Testing the textbook uncertainty estimate for a Coulomb-plus-linear potential in three dimensions

(a) A particle in three dimensions has H = −∇² + V with V = r/4 − 1/r (ħ²/2m = 1). E₀ is its lowest energy with angular momentum ℓ = 1. The kinetic energy here is at least (25/4)/⟨r²⟩. Let C be the minimum over s > 0 of F = 25/(4s²) + V(s). Prove or refute the claim E₀ ≥ C.
(b) E₀ is its lowest energy with angular momentum ℓ = 2. The kinetic energy here is at least (49/4)/⟨r²⟩. Let C be the minimum over s > 0 of F = 49/(4s²) + V(s). The rest is as in (a).

Bounds, including those on C, are rounded outwards (lower ones down, upper ones up). Gaps and percentages come from the rounded numbers as printed.

(a) Writing ψ = rYf(r), with Y a spherical harmonic, makes f a radial function in 5 dimensions, with ∇²f = f″ + 4f′/r and weight r⁴.

Jensen's inequality would settle it if V were convex in r², but r/4 and −1/r are concave in it. Here F = s/4 − 1/s + 25/(4s²), and
  s²(F − 219/200) = s³/4 − 219s²/200 − s + 25/4 = (s − 10/3)²(s/4 + 13/24) + (3/100)(s − 25/9)² ≥ 0
while F(7/2) = 7/8 − 2/7 + 25/49 = 431/392 < 1.100. So C is at most that, and at least 219/200 = 1.095.

The state f = e^(−a²r²/2) has ⟨rⁿ⁺²⟩/⟨rⁿ⟩ = (n + 5)/(2a²) and ⟨r⟩ = 8/(3√π·a), and kinetic energy 5a²/2. So ⟨H⟩ = 5a²/2 + 2/(3√π·a) − 4a/(3√π), which has a minimum near a = 0.479, and a = 1/2 gives E₀ ≤ 5/8 + 4/(3√π) − 2/(3√π) = 5/8 + 2/(3√π) < 1.002. That is less than C, so the claim is false.

A valid lower bound. For real W(r), integrating ‖f′ + Wf‖² by parts gives H = A†A + U, with A = d/dr + W and U = V + div W − W², where div W = W′ + 4W/r (it is enough to treat f that vanish near r = 0). As A†A ≥ 0, E₀ ≥ inf U, and a number lies under U if the difference can be written with no negative term. With W = a, U = r/4 − a² + (4a − 1)/r, and inf U is largest near a = 0.725. For W = 2/3,
  div W = 8/(3r) and W² = 4/9
  U = r/4 − 4/9 + 5/(3r)
  r(U − 5/6) = r²/4 − 23r/18 + 5/3 = (1/4)(r − 23/9)² + 11/324 ≥ 0
so E₀ ≥ 5/6 > 0.833.

So 0.833 ≤ E₀ ≤ 1.002, a gap of 29% of the kinetic energy (0.578). Numerically (uncertified) E₀ ≈ 0.9871. On the same scale the lower bound misses it by 27%, and the upper by 2.6%. C ≈ 1.0958 lies above the numerical E₀ by 19% of that scale.

(b) Writing ψ = r²Yf(r), with Y a spherical harmonic, makes f a radial function in 7 dimensions, with ∇²f = f″ + 6f′/r and weight r⁶.

Jensen's inequality would settle it if V were convex in r², but r/4 and −1/r are concave in it. Here F = s/4 − 1/s + 49/(4s²), and
  s²(F − 3/2) = s³/4 − 3s²/2 − s + 49/4 = (s − 13/3)²(s/4 + 311/480) + (3/160)(s − 19/9)² ≥ 0
while F(9/2) = 9/8 − 2/9 + 49/81 = 977/648 < 1.5078. So C is at most that, and at least 3/2 = 1.5.

The state f = e^(−a²r²/2) has ⟨rⁿ⁺²⟩/⟨rⁿ⟩ = (n + 7)/(2a²) and ⟨r⟩ = 16/(5√π·a), and kinetic energy 7a²/2. So ⟨H⟩ = 7a²/2 + 4/(5√π·a) − 16a/(15√π), which has a minimum near a = 0.432, and a = 5/12 gives E₀ ≤ 175/288 + 48/(25√π) − 4/(9√π) < 1.4402. That is less than C, so the claim is false.

A valid lower bound. For real W(r), integrating ‖f′ + Wf‖² by parts gives H = A†A + U, with A = d/dr + W and U = V + div W − W², where div W = W′ + 6W/r (it is enough to treat f that vanish near r = 0). With W = a, U = r/4 − a² + (6a − 1)/r, and inf U is largest near a = 0.781. For W = 2/3,
  div W = 4/r and W² = 4/9
  U = r/4 − 4/9 + 3/r
  r(U − 80/63) = r²/4 − 12r/7 + 3 = (1/4)(r − 24/7)² + 3/49 ≥ 0
so E₀ ≥ 80/63 > 1.2698.

So 1.2698 ≤ E₀ ≤ 1.4402, a gap of 26% of the kinetic energy (0.654). Numerically (uncertified) E₀ ≈ 1.43154. On the same scale the lower bound misses it by 25%, and the upper by 1.3%. C ≈ 1.50492 lies above the numerical E₀ by 11% of that scale.